A Delsarte–Yudin test of the 3-element subsets of 7 objects as a ground state of 1/r⁴ on S⁵

N = 35 classical particles lie on the unit sphere in ℝ⁶, and r is the chord between two. The energy E sums 1/r⁴ over all 595 pairs, and E₀ is its minimum. The candidate is the vectors in ℝ⁷ with 3 entries 4 and 4 entries −3, normalized, in the hyperplane of zero sum.

Bounds are rounded outwards (lower ones down, upper ones up). Unlike other decimals, differences from a bound (also as percentages) use its printed value.

Each has squared length 84. Moving j of the positive entries, in C(3, j) C(4, j) ways, lowers the dot product by 49j, so the inner product of the unit vectors is 1 − (7/12)j.

With t = x·y = 1 − r²/2, a pair has f(t) = 1/(2 − 2t)². The zonal polynomials of S⁵ are P₁ = t, P₂ = (6t² − 1)/5, P₃ = (8t³ − 3t)/5, P₄ = (80t⁴ − 48t² + 3)/35, P₅ = (24t⁵ − 20t³ + 3t)/7, … Decimals are calculated from unrounded values, and then rounded.
t | partners n | f | P₂ | P₃ | P₄ | P₅
−3/4 | 4 | 4/49 | 19/40 | −9/40 | 3/80 | 9/128
−1/6 | 18 | 9/49 | −1/6 | 5/54 | 4/81 | −19/324
5/12 | 12 | 36/49 | 1/120 | −29/216 | −541/6480 | 155/10368
So E/N = ½ Σ n f = 305/49. The candidate's structure factors S_k = 1 + Σ n P_k are S₁ = 0, S₂ = 0, S₃ = 7/45, S₄ = 28/27, S₅ = 175/432, so it's a 2-design. Any configuration's S_k are sums of squares, and for h = Σ c_k P_k,
2E/N = 35c₀ − h(1) + Σ n (f − h) + Σ_(k≥1) c_k S_k.
A bound needs h ≤ f and c₁, c₂, … ≥ 0.

Interpolating f at its own −3/4, −3/4, −1/6, −1/6, 5/12, 5/12 gives Newton coefficients 4/49, 32/343, 48/343, 2880/16807, 55296/117649, 912384/823543, and h = 402505/823543 + (981980/823543) P₁ + 1.5936 P₂ + 1.4487 P₃ + (104976/117649) P₄ + (38016/117649) P₅. It proves E₀/N ≥ 5.583, and misses the candidate by (c₃S₃ + c₄S₄ + c₅S₅)/2 ≈ 0.641.

In an ideal 4-design, the 34 partners would have Σt = −1, Σt² = 29/6, Σt³ = −1, Σt⁴ = 19/16. Radau quadrature puts them at −1 and the roots of 184t² + 14t − 23, that is at −1, −0.3936, 0.3176, with weights 0.63, 15.41, 17.95. Let h touch f nearby. The divided differences of f at −1, −1/3, −1/3, 1/3, 1/3 are
order 0: 1/16, 9/64, 9/64, 9/16, 9/16
order 1: 15/128, 27/128, 81/128, 27/16
order 2: 9/64, 81/128, 405/256
order 3: 189/512, 729/512
order 4: 405/512
Newton's products expand as
t + 1 = 1 + P₁
(t + 1)(t + 1/3) = 1/2 + (4/3) P₁ + (5/6) P₂
(t + 1)(t + 1/3)² = 7/18 + (83/72) P₁ + (25/18) P₂ + (5/8) P₃
(t + 1)(t + 1/3)²(t − 1/3) = 1/16 + (19/54) P₁ + (37/54) P₂ + (5/6) P₃ + (7/16) P₄
So h = 3629/8192 + (4131/4096) P₁ + (75/64) P₂ + (3645/4096) P₃ + (2835/8192) P₄. The slack f − h = (81/512)(t + 1)(t + 1/3)²(t − 1/3)²(6 − 5t)/(1 − t)² is nonnegative on [−1, 1). Hence E₀/N ≥ (35c₀ − h(1))/2 = (35 × 3629/8192 − 247/64)/2, and
5.822 ≤ E₀/N ≤ 6.225.

These bounds differ by 0.403, which is 6.5% of the upper bound. Of the slack, 12.8% comes from t = −3/4, 10.3% from t = −1/6, 15.0% from t = 5/12, 17.2% from S₃ and 44.7% from S₄. The candidate is not a ground state: numerical descent reaches a verified E/N ≤ 5.900, which is below the candidate's E/N by 0.324, or 80% of the gap. So 5.822 ≤ E₀/N ≤ 5.900.

Lower degrees give 4.0 (degree 1, contacts at −0.029), 4.8 (degree 2, contacts at −1, 0.116) and 5.72 (degree 3, contacts at −0.47, 0.291).